Foreseeing from small pieces where a 2-RDM bound needs help: 8 electrons in 7 orbitals of acrolein with its C1–C2 bond stretched to 2.25 Å

Acrolein (C₃H₄O, SMILES C=CC=O, with its heavy atoms numbered from the left), with its C1–C2 bond stretched from 1.33 to 2.25 Å. It lies in the xy plane. Bond lengths in Å: C2–C3 1.46. We keep 8 electrons in 7 localized RHF/6-31G* orbitals, and freeze the other 22. Filled in the mean field: 1 = σ(C2–C3), 2 = σ(C1–C2), 3 = p(O), 4 = πz(C2–C3). Empty: 5 = pz(C1), 6 = σ*(C1–C2), 7 = σ*(C2–C3).

H = Σ h_pq E_pq + ½ Σ (pq|rs)(E_pq E_rs − δ_qr E_ps), where E_pq = a_p†a_q + b_p†b_q, and a and b annihilate up and down electrons. Our bounds are for this finite model, defined by these rounded integrals, with h_pq = h_qp, (pq|rs) = (qp|rs) = (rs|pq) and all others zero. Repulsion integrals under 12 were replaced by their mean field. All energies are in millihartree.
h11 = −3574, h22 = −2623, h33 = −2541, h44 = −2714, h55 = −2085, h66 = −2699, h77 = −2506, h12 = −16, h13 = 28, h17 = −96, h23 = −44, h26 = 299, h27 = −92, h36 = 33, h37 = −99, h45 = 240, h67 = 133
(11|11) = 725, (11|22) = 286, (11|33) = 300, (11|44) = 461, (11|55) = 232, (11|66) = 455, (11|77) = 645, (22|22) = 566, (22|33) = 153, (22|44) = 319, (22|55) = 463, (22|66) = 445, (22|77) = 279, (33|33) = 725, (33|44) = 229, (33|55) = 141, (33|66) = 208, (33|77) = 338, (44|44) = 437, (44|55) = 273, (44|66) = 436, (44|77) = 432, (55|55) = 535, (55|66) = 351, (55|77) = 226, (66|66) = 574, (66|77) = 436, (77|77) = 630
(14|14) = 52, (16|16) = 34, (17|17) = 147, (24|24) = 16, (25|25) = 46, (26|26) = 113, (37|37) = 25, (45|45) = 60, (46|46) = 21, (47|47) = 24, (56|56) = 16, (67|67) = 30
(11|12) = −17, (11|13) = 12, (11|16) = 26, (11|23) = 12, (11|26) = −95, (11|27) = 36, (11|37) = 48, (11|45) = −94, (11|67) = 19, (22|12) = 16, (22|13) = 12, (22|16) = −26, (22|17) = 46, (22|26) = 79, (22|27) = −21, (22|36) = −24, (22|37) = 20, (22|45) = 48, (22|67) = −27, (33|12) = −13, (33|13) = −20, (33|16) = 13, (33|17) = −50, (33|26) = −30, (33|27) = 17, (33|36) = 46, (33|37) = −76, (33|45) = −37, (44|13) = 14, (44|17) = 61, (44|26) = −71, (44|27) = 12, (44|36) = −15, (44|37) = 30, (44|45) = −72, (55|16) = −13, (55|17) = 31, (55|26) = 98, (55|27) = −21, (55|36) = −17, (55|37) = 14, (55|45) = 84, (55|67) = −19, (66|12) = 14, (66|13) = 20, (66|17) = 102, (66|26) = −70, (66|36) = −27, (66|37) = 33, (66|45) = −47, (77|12) = −14, (77|16) = 15, (77|17) = −20, (77|26) = −89, (77|27) = 35, (77|37) = 41, (77|45) = −85, (77|67) = 17
(12|16) = −15, (12|17) = 18, (12|67) = −12, (13|17) = 21, (14|15) = −18, (14|47) = 20, (16|67) = 29, (17|26) = −31, (17|36) = −12, (17|45) = −20, (24|25) = 18, (24|56) = 13, (25|56) = 22, (26|27) = −19, (26|45) = 64, (27|45) = −12, (45|67) = −12

We want to raise a lower bound on the energy E of the lowest singlet. In a large molecule, trying every condition would be too slow. Can small pieces of it, as in the method of increments, tell us which to add? The variational 2-RDM (two-electron reduced density matrix) lower bound, or bootstrap, is a semidefinite program. Its unknowns are the one- and two-body moments (expectation values), and it minimizes ⟨H⟩ under conditions that the true state meets. The moments that it finds, the minimizer, need not be those of any state. They can be taken real, and averaged over spin rotations and the changes of orbitals' signs that leave H unchanged. We start with the sum rules ⟨N⟩ = 8, ⟨E_pq N⟩ = 8⟨E_pq⟩ and ⟨S²⟩ = 0, and with ⟨O†O⟩ ≥ 0 for every O that removes two electrons (the P condition), adds two (Q) or moves one (G). At each step we try several further conditions, and keep the cheapest that gains at least half as much as the best.

For orbital 1, say, α1 = a1†a1, β1 = b1†b1, α1′ = 1 − α1, n1 = E11, m1 = 2 − n1, S1 is its spin, and z1, s1 and d1 project on zero, single and double occupation. A configuration lists the number of electrons in each orbital. The upper bound comes from a truncated configuration-interaction (CI) trial state, here multireference CISD (up to two electrons moved from 2222000, 2221100 or 2121110), at −13701.423. Its main configurations, with their weights rounded down, are 2222000 53.5%, 2221100 23.3%, 2121110 12.7%, 2220200 3.5%, 2122010 3.1%, 2121101 0.75%. We build several such states with the help of full CI, which is affordable here, and pick one with a small error. Full CI also guides the search, by showing how much is left to gain. Numbers are computed in floating point unless they are called proved. Proved bounds are rounded outwards. Unproved energies and gains can be off by 1 in their last digit, as we round them so that they add up. Working uses the printed numbers, an expectation value given without working uses the unrounded moments, and a 0 may be a small number rounded.

We group each empty orbital with the filled one with which it has the largest exchange integral (pq|pq), which gives {1,7}, {2,6}, {3} and {4,5}. A piece is a few of these groups, with the other orbitals frozen at their mean-field occupations. P, Q and G are exact for two electrons or two holes, so the error starts with pairs of groups. We compare them with the lowest singlet of each such piece that has two to four empty orbitals.
piece | filled orbitals | largest integral that excites both | gap
{1,2,6,7} | σ(C2–C3) and σ(C1–C2) | (17|26) = −31 | 0.653
{1,4,5,7} | σ(C2–C3) and πz(C2–C3) | (17|45) = −20 | 0.438
{2,4,5,6} | σ(C1–C2) and πz(C2–C3) | (26|45) = 64 | 6.624
If these errors simply added, the whole bound's would be 7.715.

Step 1. P, Q and G give −13713.911, which leaves a gap of 12.488. We show a few of the moments, rounded, in units of 10⁻⁴. We mostly pick ones that differ a lot from the trial state's, or that a test below depends on.
moment | meaning | trial state | minimizer
n6 | electrons in σ*(C1–C2) | 1951 | 2117
m1n6 | holes in σ(C2–C3) times electrons in σ*(C1–C2) | 40 | 182
m2n6 | holes in σ(C1–C2) times electrons in σ*(C1–C2) | 2175 | 2521
m4n5 | holes in πz(C2–C3) times electrons in pz(C1) | 5498 | 5739
S2·S5 | spin correlation of σ(C1–C2) and pz(C1) | 271 | 333
E54 | an electron from πz(C2–C3) to pz(C1) | 4305 | 4351
E62E54 | electrons from σ(C1–C2) to σ*(C1–C2) and from πz(C2–C3) to pz(C1) | −4486 | −5031
Against the trial state, the minimizer changes the terms of H that move no electrons by +14.94. Among the others, it saves most on moving two electrons from σ(C1–C2) and πz(C2–C3) to pz(C1) and σ*(C1–C2) (−6.98), then an electron from πz(C2–C3) to pz(C1) (−5.88), then a pair from σ(C1–C2) to σ*(C1–C2) (−5.16).
With K = n5 + n6 + n7 electrons excited, ⟨K(K − 1)⟩/⟨K⟩ would be 1 for double excitations alone. It is 0.70 in the trial state and 0.84 in the minimizer, whose excitations come in larger bunches.

To find the numbered tests, we scan thousands of simple inequalities at the minimizer, and pick a few that it breaks, favouring short ones with a large estimated gain.

Erdahl's T1 condition is ⟨O†O + OO†⟩ ≥ 0 for any sum O of products of three annihilators. The three-body terms cancel.
(1) This tests the spins and occupations of σ(C1–C2), pz(C1) and σ*(C1–C2) with the T1 operators u = a2b5a6, v = a4a5b5 and w = b2a5a6, writing (u,v) for ⟨u†v + vu†⟩.
(u,u) = ⟨α2β5α6 + α2′β5′α6′⟩ = ⟨½ m2 − ¼ m2n5 − ¼ m2n6 + ¼ n5n6 − ⅓ S2·S5 + ⅓ S2·S6 − ⅓ S5·S6⟩ = ½(2201) − ¼(1886) − ¼(2521) + ¼(1744) − ⅓(333) + ⅓(−1201) − ⅓(−363) ≈ 44
(v,v) = ⟨α4α5β5 + α4′α5′β5′⟩ = ⟨½ m4 + d5 − ½ m4n5⟩ = ½(4715) + 520 − ½(5739) = 8
(w,w) = ⟨β2α5α6 + β2′α5′α6′⟩ = ⟨½ m2 − ¼ m2n5 − ¼ m2n6 + ¼ n5n6 − ⅓ S2·S5 − ⅓ S2·S6 + ⅓ S5·S6⟩ = ½(2201) − ¼(1886) − ¼(2521) + ¼(1744) − ⅓(333) − ⅓(−1201) + ⅓(−363) ≈ 603
(u,v) = ⟨−a2†a6†a5a4⟩ = ⟨−⅙ E24E65 + ⅙ E64E25⟩ = −⅙(−290) + ⅙(−175) ≈ 19.2
(u,w) = ⟨−a2†b5†b2a5⟩ = ⟨⅔ S2·S5⟩ = ⅔(333) = 222
(v,w) = ⟨−a6†b2†b5a4⟩ = ⟨−⅙ E24E65 − ⅓ E64E25⟩ = −⅙(−290) − ⅓(−175) ≈ 107
For O = 5u + 3v − 2w, (O,O) = 25(44) + 9(8) + 4(603) + 30(19.2) − 20(222) − 12(107) = −1564, which is impossible. The trial state gives 1747.

T2 is like T1, but for products of a creator followed by two annihilators.
(2) This tests the amplitude for moving an electron from πz(C2–C3) to pz(C1) with the T2 operators u = E25a4, v = E24a4 and w = E25a5.
(u,u) = ⟨m4 − ½ m2m4 + ½ m2n5 − ½ m4n5 − 2 S2·S5⟩ = 4715 − ½(1844) + ½(1886) − ½(5739) − 2(333) = 1200.5
(v,v) = ⟨½ m2 + z4 − ½ m2m4⟩ = ½(2201) + 518 − ½(1844) = 696.5
(w,w) = ⟨1 − ½ m2 − n5 + d5 + ½ m2n5⟩ = 10000 − ½(2201) − 4721 + 520 + ½(1886) = 5641.5
(u,v) = ⟨−½ E54m4 + ½ E52E24⟩ = −½(−1808) + ½(91) = 949.5
(u,w) = ⟨−½ E54 + ½ E54n5 + ½ E54m2 − ½ E52E24⟩ = −½(4351) + ½(−1827) + ½(731) − ½(91) = −2769
(v,w) = ⟨½ E54²⟩ = ½(−3349) = −1674.5
For O = 3u − v + w, (O,O) = 9(1200.5) + 696.5 + 5641.5 − 6(949.5) + 6(−2769) − 2(−1674.5) = −1819.5, which is impossible. The trial state gives 745.

Braces limit O to some orbitals. Doublet or quartet limits O to that spin. We can ask that a few orbitals have a positive reduced density matrix, with only the electron numbers and spins that the other orbitals can complete. Its higher moments are new unknowns, shared with any other condition on those orbitals.
A condition's cost is its number of Lagrange multipliers: one for an equation or inequality, and r(r + 1)/2 for each spin block with r rows, which makes 3724 for P, Q and G. Its gain is the rise in the bound when we add it and solve again. Its gain in its piece is defined in the same way, for the piece made of its own orbitals, with the conditions kept so far that lie there.
condition | cost | gain in its piece | gain
T1 on {1,2,6,7} | 220 | 0.637 | 0.946
quartet T2 on {1,4,5,7} | 300 | 0.409 | 0.211
quartet T2 on {2,4,5,6} | 300 | 4.454 | 2.755
density matrix of {1,2,6,7} | 902 | 0.653 | 1.807
density matrix of {1,4,5,7} | 902 | 0.438 | 0.679
density matrix of {2,4,5,6} | 902 | 6.624 | 4.274
We keep quartet T2 on {2,4,5,6}, and the gap falls to 9.733.

Step 2.
moment | meaning | trial state | minimizer
m1n6 | holes in σ(C2–C3) times electrons in σ*(C1–C2) | 40 | 197
m2n6 | holes in σ(C1–C2) times electrons in σ*(C1–C2) | 2175 | 2411
n6n7 | electrons in σ*(C1–C2) times electrons in σ*(C2–C3) | 40 | 191
S2·S6 | spin correlation of σ(C1–C2) and σ*(C1–C2) | −1126 | −1186
E62 | an electron from σ(C1–C2) to σ*(C1–C2) | −3806 | −3852

The negative eigenvalues of the whole T1 matrix, over spin orbitals, add up to −1740 in those units, with most weight on products of the orbitals 147 (15%), 256 (15%), 167 (5%) and 246 (5%). Those of T2 add up to −8861, led by 5†17 (4%), 4†26 (4%), 4†45 (2%) and 2†26 (2%).

(3) This tests the amplitude for moving an electron from σ*(C1–C2) to σ*(C2–C3) with the T1 operators u = a2a5a6, v = a2a5a7 and w = a1a2a5.
(u,u) = ⟨α2α5α6 + α2′α5′α6′⟩ = ⟨½ m2 − ¼ m2n5 − ¼ m2n6 + ¼ n5n6 + ⅓ S2·S5 + ⅓ S2·S6 + ⅓ S5·S6⟩ = 21
(v,v) = ⟨α2α5α7 + α2′α5′α7′⟩ = ⟨½ m2 − ¼ m2n5 − ¼ m2n7 + ¼ n5n7 + ⅓ S2·S5 + ⅓ S2·S7 + ⅓ S5·S7⟩ = 732
(w,w) = ⟨α1α2α5 + α1′α2′α5′⟩ = ⟨½ n5 + ¼ m1m2 − ¼ m1n5 − ¼ m2n5 + ⅓ S1·S2 + ⅓ S1·S5 + ⅓ S2·S5⟩ = 2030
(u,v) = ⟨−a7†a6α2′ + a7†a6α5⟩ = ⟨−⅙ E76m2 + ⅙ E76n5 − ⅙ E72E26 − ⅙ E56E75⟩ = 161
(u,w) = ⟨−a6†a1α2′ + a6†a1α5⟩ = ⟨−⅙ E61m2 + ⅙ E61n5 − ⅙ E62E21 − ⅙ E51E65⟩ = 115
(v,w) = ⟨−a7†a1α2′ + a7†a1α5⟩ = ⟨−⅙ E71m2 + ⅙ E71n5 − ⅙ E72E21 − ⅙ E51E75⟩ = −100
For O = 15u − 3v − w, (O,O) = 225(21) + 9(732) + 2030 − 90(161) − 30(115) + 6(−100) = −5197, which is impossible. The trial state gives 1087.

T2′ extends T2 by letting each of its two squares add its own single annihilators, on any of the same orbitals, to O.
condition | cost | gain in its piece | gain
T1 on {1,2,6,7} | 220 | 0.637 | 1.061
T1 on {2,4,5,6} | 220 | 0.000 | 0.287
density matrix of {1,2,6,7} | 902 | 0.653 | 2.196
density matrix of {1,4,5,7} | 902 | 0.438 | 0.707
density matrix of {2,4,5,6} | 902 | 2.170 | 1.519
T1 on {1,2,4,5,6,7} | 2695 | 4.228 | 3.593
T2′ on {1,4,5,7} | 2928 | 0.434 | 0.280
The last addition has raised the gain of the density matrix of {1,2,6,7} from 1.807 to 2.196. We keep the density matrix of {1,2,6,7}, and the gap falls to 7.537.

Step 3.
moment | meaning | trial state | minimizer
m3 | holes in p(O) | 7 | 55
n6 | electrons in σ*(C1–C2) | 1951 | 2107
m2n6 | holes in σ(C1–C2) times electrons in σ*(C1–C2) | 2175 | 2384
m4n5 | holes in πz(C2–C3) times electrons in pz(C1) | 5498 | 5607
E62 | an electron from σ(C1–C2) to σ*(C1–C2) | −3806 | −3862

(4) This tests the amplitude for moving an electron from σ*(C1–C2) to σ*(C2–C3) with the T1 operators u = a2a6b6, v = a4a5b6 and w = a2b6a7.
(u,u) = ⟨α2α6β6 + α2′α6′β6′⟩ = ⟨½ m2 + d6 − ½ m2n6⟩ = 61
(v,v) = ⟨α4α5β6 + α4′α5′β6′⟩ = ⟨½ m4 − ¼ m4n5 − ¼ m4n6 + ¼ n5n6 + ⅓ S4·S5 − ⅓ S4·S6 − ⅓ S5·S6⟩ = 84
(w,w) = ⟨α2β6α7 + α2′β6′α7′⟩ = ⟨½ m2 − ¼ m2n6 − ¼ m2n7 + ¼ n6n7 − ⅓ S2·S6 + ⅓ S2·S7 − ⅓ S6·S7⟩ = 842
(u,v) = ⟨a2†a6†a5a4⟩ = ⟨⅙ E24E65 − ⅙ E64E25⟩ = −42
(u,w) = ⟨a7†a6α2′ − a7†a6β6⟩ = ⟨−½ n6E76 + ⅙ E76m2 + ⅙ E72E26⟩ = −208
(v,w) = ⟨−a2†a7†a5a4⟩ = ⟨−⅙ E24E75 + ⅙ E74E25⟩ = −2
For O = 4u + 2v + w, (O,O) = 16(61) + 4(84) + 842 + 16(−42) + 8(−208) + 4(−2) = −190, which is impossible. The trial state gives 79.

From here on, if no candidate gains much, we also try T2′ on one or two pieces of three groups, which we pick by an estimate on the whole molecule.
condition | cost | gain in its piece | gain
T1 on {1,2,6,7} | 220 | 0.000 | 0.000
T1 on {1,4,5,7} | 220 | 0.409 | 0.000
density matrix of {2,4,5,6} | 902 | 2.170 | 1.999
quartet T2 on {2,3,4,5,6} | 1275 | 0.020 | 0.225
T1 on {1,2,4,5,6,7} | 2695 | 1.356 | 1.802
quartet T2 on {1,2,4,5,6,7} | 4095 | 1.370 | 1.968
The last addition has cut the gain of T1 on {1,2,6,7} from 1.061 to 0.000. We keep the density matrix of {2,4,5,6}, and the gap falls to 5.538.

Step 4.
moment | meaning | trial state | minimizer
z1 | σ(C2–C3) empty | 42 | 62
m1n5 | holes in σ(C2–C3) times electrons in pz(C1) | 53 | 156
n5n7 | electrons in pz(C1) times electrons in σ*(C2–C3) | 140 | 260
S1·S4 | spin correlation of σ(C2–C3) and πz(C2–C3) | 0 | 13
E71² | a pair from σ(C2–C3) to σ*(C2–C3) | −1205 | −1438
Against the trial state, the minimizer changes the terms of H that move no electrons by +11.38. Among the others, it saves most on moving a pair from σ(C2–C3) to σ*(C2–C3) (−3.42), then an electron from σ(C1–C2) to σ*(C1–C2) (−2.85), then an electron from πz(C2–C3) to pz(C1) (−1.76).

The negative eigenvalues of T1 add up to −923, led by 246 (9%), 147 (9%), 157 (8%) and 256 (7%). Those of T2 add up to −4453, led by 5†17 (4%), 4†17 (4%), 1†15 (3%) and 4†45 (3%).

(5) The spin of πz(C2–C3) can couple to σ(C2–C3) only while that holds one electron, and S1·S4 is −¾ in a singlet and ¼ in a triplet. So S1·S4 ≤ ¼ s1.
⟨¼ s1 − S1·S4⟩ = ¼(32) − 13 = −5, which is impossible. The trial state gives 6.3.

condition | cost | gain in its piece | gain
quartet T2 on {1,2,6,7} | 300 | 0.000 | 0.000
quartet T2 on {1,2,3,6,7} | 1275 | 0.038 | 0.274
quartet T2 on {1,3,4,5,7} | 1275 | 0.582 | 0.212
T2′ on {1,4,5,7} | 2928 | 0.434 | 0.273
quartet T2 on {1,2,4,5,6,7} | 4095 | 1.172 | 1.344
We keep quartet T2 on {1,2,4,5,6,7}, and the gap falls to 4.194.

Step 5.
moment | meaning | trial state | minimizer
m1 | holes in σ(C2–C3) | 108 | 145
m3 | holes in p(O) | 7 | 39
m3n7 | holes in p(O) times electrons in σ*(C2–C3) | 8 | 55
E62 | an electron from σ(C1–C2) to σ*(C1–C2) | −3806 | −3842
E71² | a pair from σ(C2–C3) to σ*(C2–C3) | −1205 | −1387

condition | cost | gain in its piece | gain
T1 on {1,2,6,7} | 220 | 0.000 | 0.000
quartet T2 on {1,4,5,7} | 300 | 0.409 | 0.000
quartet T2 on {1,2,3,6,7} | 1275 | 0.038 | 0.156
T2′ on {2,4,5,6} | 2928 | 0.000 | 0.000
T2′ on {1,2,3,6,7} | 10455 | 0.058 | 0.427
T2′ on {1,3,4,5,7} | 10455 | 0.620 | 0.039
T2′ on {2,3,4,5,6} | 10455 | 0.010 | 0.021
T2′ on {1,2,4,5,6,7} | 30201 | 1.066 | 1.510
We keep T2′ on {1,2,4,5,6,7}, and the gap falls to 2.684.

At five of the five steps, a condition with the largest gain in its piece also gained most in the whole. These five additions cost 36400. Leaving out each addition in turn would lose 0.000, 0.064, 0.409, 0.000 and 1.510. So quartet T2 on {1,2,4,5,6,7}, for one, could now be dropped. For comparison, P, Q and G would leave 5.294 with all of T1 at a cost of 6958, or 2.508 with all of T2′ at a cost of 74781.

For the conditions that we kept, the Lagrange multipliers write H as a constant plus terms with nonnegative expectation values (a sum-of-squares certificate, too long to print). Rounding them and the trial state, checking in exact arithmetic and rounding the result outwards proves −13704.108 ≤ E ≤ −13701.422.
Evaluating the certificate in the trial state shows where the remaining gap is, rounded so as to add up: 0.029 in P, 0.235 in Q, 0.731 in G, 0.051 in the density matrix of {1,2,6,7}, 0.448 in the density matrix of {2,4,5,6}, 0.001 in quartet T2 on {1,2,4,5,6,7} and 1.189 in T2′ on {1,2,4,5,6,7}. The other condition has under 0.001. Full CI gives −13702.708, so 1.285 of the gap is the trial state's own error.